From DQG towards DQG+T1+T2, one inequality at a time: H₂BO with B–H at 1.5 Å, (7e, 7o)

The model geometry is planar C2v, with these bond lengths in Å: B–O 1.28; each B–H 1.22. Angle: H1–B–H2 120°. From there B–H1 and B–H2 are set to 1.5 Å, the pieces moving rigidly. H is the Coulomb Hamiltonian of 7 electrons in the 7 natural orbitals of a ²B₂ CASSCF/cc-pVDZ solution, with 4 inner orbitals (4 a₁) kept full. This finite model is defined by its integrals in double precision, and its lower bounds say nothing about the continuum.

Orbitals (C2v labels; main atomic weights):
1 (b₁): π(B–O); O 2p 81%, B 2p 18%
2 (a₁): σ(B–H); H 1s 48%, B 2s 33%
3 (b₂): σ(B–H); B 2p 42%, H 1s 31%
4 (b₂): nonbonding; O 2p 64%, H 1s 33%
5 (a₁): σ*(B–H); H 1s 51%, B 2s 36%
6 (b₁): π*(B–O); B 2p 71%, O 2p 17%, non-valence 12%
7 (b₂): σ*(B–H); B 2p 55%, H 1s 34%

The determinant Φ with occupations |2221000⟩ and unpaired spins up lies at −100.6259 hartree. E is H's lowest doublet eigenvalue, in millihartree (mEh) from there, and −E will be called the correlation energy. Starting from the DQG lower bound, how much does each short violated inequality of type T1 or T2 buy?

Energy bounds are rounded outwards (lower ones down, upper ones up). The gaps and percentages that follow come from the printed numbers.

⟨H⟩ is linear in the one- and two-electron density matrices (the moments), so its minimum under conditions that every state obeys is a lower bound, here certified in interval arithmetic. The minimizing moments are called the optimum. With annihilators a, occupations n = a†a and their total N, ⟨B†B⟩ ≥ 0 for any linear combination B of monomials aa (D), a†a† (Q) or a†a (G). For aaa (T1) or a†aa (T2), the three-electron terms cancel in ⟨B†B + BB†⟩ ≥ 0. With S_z = S = 1/2, the sum rules are ⟨X(N↑ − 4)⟩ = ⟨X(N↓ − 3)⟩ = ⟨XS₊⟩ = 0 for X = 1 or a†a.

Full CI (208 ²B₂ functions) gives a state Ψ with the leading weights |2221000⟩ 0.912, |2211001⟩ 0.017, |1212010⟩ 0.011, |2121100⟩ 0.011, |0221020⟩ 0.011, |2021200⟩ 0.0080 and occupations 1.957, 1.955, 1.943, 1.010, 0.051, 0.044, 0.041. Ψ proves E ≤ −98.409 and is numerically exact, so a lower bound's gap to that is its own slack. DQG gives E ≥ −110.58, a gap of 12% of the correlation energy, and DQG+T1+T2 gives E ≥ −99.045 (0.65%, in 3.7 s). Each step below finds a few monomials that expose a violation in the last optimum, imposes the condition on all their combinations (a small block of its matrix), and minimizes again. Progress is given as a share of the way from DQG to DQG+T1+T2. Moments are uncertified, and those of the DQG optimum include the occupations 1.937, 1.947, 1.934, 1.023, 0.059, 0.056, 0.045.

Step 1. The optimum violates T2 on orbitals 1 [π(B–O)], 2 [σ(B–H)], 5 [σ*(B–H)] and 6 [π*(B–O)]. Take B₁ = a†₂↑a₁↓a₁↑ and B₂ = a†₅↓a₆↓a₁↓ (braces are anticommutators).
rounded mean of | Ψ | DQG
{B₁†, B₁} = n₁↑n₁↓(1−n₂↑) + (1−n₁↑)(1−n₁↓)n₂↑ = n₂↑ + n₁↑n₁↓ − n₁↑n₂↑ − n₁↓n₂↑ | 0.028 | 0.020
{B₂†, B₂} = n₁↓(1−n₅↓)n₆↓ + (1−n₁↓)n₅↓(1−n₆↓) | 0.001 | −0.001
{B₁†, B₂} = −[n₁↓ + (1−n₁↓)]a†₁↑a†₅↓a₆↓a₂↑ = −a†₁↑a†₅↓a₆↓a₂↑ | 0.003 | 0.010
The last column's −0.001 for B₂ is already impossible, and the cross term makes it worse. For B = B₁ − 2B₂, ⟨B†B + BB†⟩ = 0.020 − 4×0.001 − 4×0.010 = −0.024, against 0.020 in Ψ. Then E ≥ −110.44, up by 0.14, and 1.2% of the way.

Step 2. The optimum violates T1 on orbitals 2, 3 [σ(B–H)], 4 [nonbonding] and 5, 7 [σ*(B–H)]. Take B₁ = a₇↓a₅↓a₂↓ and B₂ = a₇↓a₄↓a₃↓.
rounded mean of | Ψ | after step 1
{B₁†, B₁} = n₂↓n₅↓n₇↓ + (1−n₂↓)(1−n₅↓)(1−n₇↓) = 1 − n₂↓ − n₅↓ − n₇↓ + n₂↓n₅↓ + n₂↓n₇↓ + n₅↓n₇↓ | 0.011 | 0.010
{B₂†, B₂} = n₃↓n₄↓n₇↓ + (1−n₃↓)(1−n₄↓)(1−n₇↓) | 0.006 | −0.001
{B₁†, B₂} = [n₇↓ + (1−n₇↓)]a†₂↓a†₅↓a₄↓a₃↓ = a†₂↓a†₅↓a₄↓a₃↓ | −0.006 | −0.007
The last column's −0.001 for B₂ is already impossible, and the cross term makes it worse. For B = B₁ + 2B₂, ⟨B†B + BB†⟩ = 0.010 − 4×0.001 − 4×0.007 = −0.022, against 0.011 in Ψ. Then E ≥ −110.32, up by 0.12, and 2.3% of the way.

Step 3. The optimum violates T1 on orbitals 4 [nonbonding] and 5, 7 [σ*(B–H)]. For B = a₇↑a₅↑a₄↑, {B†, B} = n₄↑n₅↑n₇↑ + (1−n₄↑)(1−n₅↑)(1−n₇↑) = 1 − n₄↑ − n₅↑ − n₇↑ + n₄↑n₅↑ + n₄↑n₇↑ + n₅↑n₇↑ has the mean 0.001 in Ψ, but −0.004 in that optimum. Then E ≥ −110.23, up by 0.09, and 3.0% of the way.

Step 4. The optimum violates T1 on orbitals 3 [σ(B–H)], 4 [nonbonding] and 7 [σ*(B–H)]. For B = a₇↑a₄↑a₃↑, {B†, B} = n₃↑n₄↑n₇↑ + (1−n₃↑)(1−n₄↑)(1−n₇↑) = 1 − n₃↑ − n₄↑ − n₇↑ + n₃↑n₄↑ + n₃↑n₇↑ + n₄↑n₇↑ has the mean 0.003 in Ψ, but −0.003 in that optimum. Then E ≥ −110.15, up by 0.08, and 3.7% of the way.

Step 5. The optimum violates T1 on orbitals 1 [π(B–O)] and 6 [π*(B–O)]. For B = a₆↓a₁↓a₁↑, {B†, B} = n₁↑n₁↓n₆↓ + (1−n₁↑)(1−n₁↓)(1−n₆↓) = 1 − n₁↑ − n₁↓ − n₆↓ + n₁↑n₁↓ + n₁↑n₆↓ + n₁↓n₆↓ has the rounded mean 0.000 in Ψ, but −0.002 in that optimum. Then E ≥ −110.01, up by 0.14, and 4.9% of the way.

Step 6. The optimum violates T1 on orbitals 1 [π(B–O)], 2 [σ(B–H)], 5 [σ*(B–H)] and 6 [π*(B–O)]. Take B₁ = a₅↑a₁↓a₁↑ and B₂ = a₆↑a₂↓a₁↑.
rounded mean of | Ψ | after step 5
{B₁†, B₁} = n₁↑n₁↓n₅↑ + (1−n₁↑)(1−n₁↓)(1−n₅↑) = 1 − n₁↑ − n₁↓ − n₅↑ + n₁↑n₁↓ + n₁↑n₅↑ + n₁↓n₅↑ | 0.0414 | 0.0305
{B₂†, B₂} = n₁↑n₂↓n₆↑ + (1−n₁↑)(1−n₂↓)(1−n₆↑) | 0.0019 | −0.0006
{B₁†, B₂} = [n₁↑ + (1−n₁↑)]a†₁↓a†₅↑a₆↑a₂↓ = a†₁↓a†₅↑a₆↑a₂↓ | −0.0057 | −0.0083
The last column's −0.0006 for B₂ is already impossible, and the cross term makes it worse. For B = B₁ + 3B₂, ⟨B†B + BB†⟩ = 0.0305 − 9×0.0006 − 6×0.0083 = −0.0247, against 0.0243 in Ψ. Then E ≥ −109.97, up by 0.04, and 5.3% of the way.

Step 7. The optimum violates T1 on orbitals 1 [π(B–O)], 4 [nonbonding], 6 [π*(B–O)] and 7 [σ*(B–H)]. Take B₁ = a₇↑a₆↑a₁↓ and B₂ = a₆↑a₄↓a₁↑.
rounded mean of | Ψ | after step 6
{B₁†, B₁} = n₁↓n₆↑n₇↑ + (1−n₁↓)(1−n₆↑)(1−n₇↑) = 1 − n₁↓ − n₆↑ − n₇↑ + n₁↓n₆↑ + n₁↓n₇↑ + n₆↑n₇↑ | 0.0073 | 0.0106
{B₂†, B₂} = n₁↑n₄↓n₆↑ + (1−n₁↑)(1−n₄↓)(1−n₆↑) | 0.0017 | 0.0015
{B₁†, B₂} = −[n₆↑ + (1−n₆↑)]a†₁↓a†₇↑a₄↓a₁↑ = −a†₁↓a†₇↑a₄↓a₁↑ | 0.0019 | 0.0070
In the last column the cross term's size exceeds the Cauchy–Schwarz limit √(0.0106×0.0015) = 0.0040. For B = B₁ − 2B₂, ⟨B†B + BB†⟩ = 0.0106 + 4×0.0015 − 4×0.0070 = −0.0114, against 0.0065 in Ψ. Then E ≥ −109.95, up by 0.02, and 5.5% of the way.

Step 8. The optimum violates T1 on orbitals 1 [π(B–O)] and 6 [π*(B–O)]. For B = a₆↑a₁↓a₁↑, {B†, B} = n₁↑n₁↓n₆↑ + (1−n₁↑)(1−n₁↓)(1−n₆↑) = 1 − n₁↑ − n₁↓ − n₆↑ + n₁↑n₁↓ + n₁↑n₆↑ + n₁↓n₆↑ has the mean 0.0005 in Ψ, but −0.0020 in that optimum. Then E ≥ −109.91, up by 0.04, and 5.8% of the way.

Some later steps, taken in the same way:
step | type | the block's lowest eigenvalue | E ≥ | of the way | gap over −E
10 | T1 | −0.0021 | −109.81 | 6.7% | 12%
15 | T1 | −0.0021 | −109.72 | 7.5% | 11%
20 | T1 | −0.0029 | −109.36 | 11% | 11%
30 | T1 | −0.0016 | −109.00 | 14% | 11%
40 | T1 | −0.0026 | −108.70 | 16% | 10%

At step 10, withdrawing the block of step 1, 2, 3, 4, 5, 6, 7 or 8 would cost 0.29, 0.13, under 0.01, 0.09, 0.15, 0.03, 0.02 or 0.04 mEh. After step 40, the whole matrices still have an eigenvalue of −0.0071 in T1 and −0.012 in T2.